A ring of 20 squares around 1/6 of a flux quantum

· · A B · ·
C D E F G H
I ○ ○ J K L
M ○ ○ ○ N O
P Q R S T ·

A flux f = 1/6 threads the hole ○, and the lettered unit squares are field-free, with Neumann walls. Bound the lowest eigenvalue λ₁ of the continuum magnetic Laplacian.

Bounds, including those on the difference between two levels, are rounded outwards (lower ones down, upper ones up). Gaps and that difference come from the printed bounds.

For an upper bound, let ψ have constant modulus, and let its phase change only across the strips from the hole to the outside: D, I, M, Q, R and S of length 1; AE and NO of length 2; BFJ and JKL of length 3. They cross at right angles in J, and add like resistors, to Σ1/length = 23/3, so λ₁ ≤ (π/3)²/(20×23/3) ≤ 0.00716.

From below, split ψ into its means on the squares and a remainder, which costs at least π². That gives 1/λ₁ ≤ 1/a + 1/π², where a is the lowest level of the squares' graph Laplacian, with the phase π/3 on PQ. Less 0.00439, that matrix has these Gaussian pivots:

square | neighbours | diagonal | pivot
A | B E | 1.99561 | 1.996
B | A F | 1.99561 | 1.495
C | D I | 1.99561 | 1.996
D | C E | 1.99561 | 1.495
E | A D F | 2.99561 | 1.657
F | B E G J | 3.99561 | 2.251
G | F H K | 2.99561 | 2.551
H | G L | 1.99561 | 1.604
I | C M | 1.99561 | 1.219
J | F K | 1.99561 | 1.438
K | G J L N | 3.99561 | 2.463
L | H K O | 2.99561 | 1.632
M | I P | 1.99561 | 1.148
N | K O T | 2.99561 | 2.399
O | L N | 1.99561 | 0.631
P | M Q | 1.99561 | 1.102
Q | P R | 1.99561 | 1.089
R | Q S | 1.99561 | 1.077
S | R T | 1.99561 | 1.067
T | N S | 1.99561 | 7.5×10⁻⁵

All 20 are positive, so a > 0.00439 and λ₁ ≥ 0.00438. On Crouzeix–Raviart triangles of diameter h:

h | edges | Liu's bound | linear Ritz | gap/Ritz | time
1 | 136 | 0.00477 | 0.00575 | 17% | 20 ms
1/2 | 512 | 0.00502 | 0.00541 | 7.2% | 40 ms
1/4 | 1984 | 0.00512 | 0.00529 | 3.2% | 80 ms
1/8 | 7808 | 0.005171 | 0.005233 | 1.2% | 0.5 s

Given Liu's bound on a higher level, Lehmann–Goerisch with quartic elements encloses two.

f | graph bound | given | λ₁ | λ₂ | strips' bound
1/12 | 0.00109 | λ₃ ≥ 0.268 | 0.001312 to 0.001313 | 0.1609 to 0.1610 | π²/5520 ≤ 0.00179
1/6 | 0.00438 | λ₃ ≥ 0.295 | 0.005201 to 0.005202 | 0.1409 to 0.1410 | π²/1380 ≤ 0.00716
1/4 | 0.00970 | λ₃ ≥ 0.329 | 0.01148 to 0.01149 | 0.1191 to 0.1192 | 3π²/1840 ≤ 0.0161
1/3 | 0.0165 | λ₃ ≥ 0.366 | 0.01968 to 0.01970 | 0.09890 to 0.09892 | π²/345 ≤ 0.0287
5/12 | 0.0239 | λ₃ ≥ 0.404 | 0.02831 to 0.02832 | 0.08282 to 0.08283 | 5π²/1104 ≤ 0.0447
1/2 | 0.0278 | λ₃ ≥ 0.43 | 0.03278 to 0.03279 | 0.07583 to 0.07585 | 3π²/460 ≤ 0.0644

At f = 1/2 they avoid crossing by 0.0430 to 0.0431, and the lower quartic state has these probabilities, in percent and uncertified:

   ·    ·  6.9  7.4    ·    ·
 2.8  4.4  6.4  7.4  7.9  8.1
 1.4    ○    ○  7.6  7.6  7.8
 0.3    ○    ○    ○  6.6  7.3
<0.1  0.3  1.4  3.3  5.1    ·